The ³M terms of g⁴ with Coulomb repulsion on a sphere: a test of Hund's first rule by pair counting

Four electrons occupy the 18 states of one l = 4 shell, without spin–orbit coupling. With n_λ the number of pairs of orbital angular momentum λ,
H = 100 n₀ + 17 n₁ + 20 n₂ − 7 n₃ − n₄ − 17 n₅ − 6 n₆ − 18 n₇ + 20 n₈,
scaled and rounded from Coulomb repulsion on a sphere's surface, less its monopole part. Bound E, the lowest of the four ³M terms, and compare it with the term that Hund's rules pick.

Bounds are rounded outwards (lower ones down, upper ones up), and the distance to Hund's term up. Gaps and percentages come from the printed numbers.

Hund's term ⁵N occurs once and contains the determinant with m = 4, 3, 2, 1 up. That has n₃ = 50/99, n₅ ≈ 1.68 and n₇ ≈ 3.81, so, from the unrounded numbers, E(⁵N) ≈ −100.76.

Minimizing ⟨H⟩ over mean n_λ ≥ 0, under conditions that every state obeys, bounds E from below. Of the 6 pairs, spin 1 makes Y = n₁ + n₃ + n₅ + n₇ = S(S + 1)/2 + 3·4·2/8 = 4 triplets. L = 9 fixes X = 2 n₁ + 6 n₂ + 12 n₃ + 20 n₄ + 30 n₅ + 42 n₆ + 56 n₇ + 72 n₈ at 90 + 4·2·20 = 250. So E ≥ −81.8, at n₅ = 29/13, n₆ = 2 and n₇ = 23/13. The squares of the charge and spin multipoles of rank k ≤ 8 can't be negative: G_k = 4 + 2 Σ R_k n_λ ≥ 0 and G′_k = 12 + 2 (Σ_(λ odd) − 3 Σ_(λ even)) R_k n_λ ≥ 0, with the 6j symbol R_k = 9(−1)^λ{4 4 λ; 4 4 k}. With v particles unpaired (the seniority), the quasi-spin Casimir gives n₀ = (4 − v)(16 − v)/36. Only v = 4 occurs here, so n₀ = 0.

Each step imposes the violated condition that raises the bound most. Bounds come from the unrounded minima.
1. G₂ = 4 + (1540 n₀ + 1309 n₁ + 883 n₂ + 334 n₃ − 230 n₄ − 665 n₅ − 791 n₆ − 392 n₇ + 784 n₈)/770 is −0.882 there. Imposing G₂ ≥ 0 gives E ≥ −78.3, at n₄ ≈ 0.857, n₅ ≈ 1.51, n₆ ≈ 1.14 and n₇ ≈ 2.49.
Now all 16 hold. The linear program's multipliers give a certificate, in which no term after the first is negative in this sector. Using Σ n_λ = 6,
H = −44735/572 + (1168/13) n₀ + (3007/143) n₁ + (1981/143) n₂ + (40/13) n₃ + (226/11) n₈ + (105/26) G₂ − (1828/143) (Y − 4) − (107/1144) (X − 250) ≥ −44735/572.

The best ³M vector in 11 determinants, with n_λ ≈ 0, 0.001, 0.21, 0.27, 0.75, 0.88, 1.01, 2.85, 0.03, gives E ≤ −70.1. Its excess of 8.2 over −78.3 comes from the certificate's terms (multiplier times value in the unrounded state), led by (105/26)·0.917 for G₂ (45%), (1981/143)·0.206 for n₂ (35%), (40/13)·0.274 for n₃ (10%) and (226/11)·0.0313 for n₈ (8%). The other 2% is rounding and smaller terms. The linear program (3 ms) leaves a gap of 27% of 30.7, that vector's distance to ⁵N. For O cubic in the fermion operators, O†O + OO† ≥ 0 has no three-body part. These T1 and T2 conditions (0.1 s) raise the bound to −75.1 (gap 16%).
So 25.6 ≤ E − E(⁵N) ≤ 30.7, with the lower bound from the run with T1 and T2, whose own certificate isn't printed. The ³M terms obey Hund's first rule, as the sum rules already show.

Lower and upper bounds on the lowest term of each of these types, measured from ⁵N:
term | how many | linear program | + T1, T2 | at most
³H | 7 | 28.1 | 33.5 | 43.5
³I | 5 | 26.9 | 31.9 | 42.1
³K | 6 | 25.6 | 30.1 | 40.8
³L | 4 | 24.1 | 28.0 | 35.2
³M | 4 | 22.4 | 25.6 | 30.7
³N | 2 | 20.6 | 23.2 | 49.1
³O | 2 | 18.5 | 27.8 | 37.3
³Q | 1 | 28.3 | 41.5 | 51.8
³R | 1 | 46.1 | 57.2 | 62.6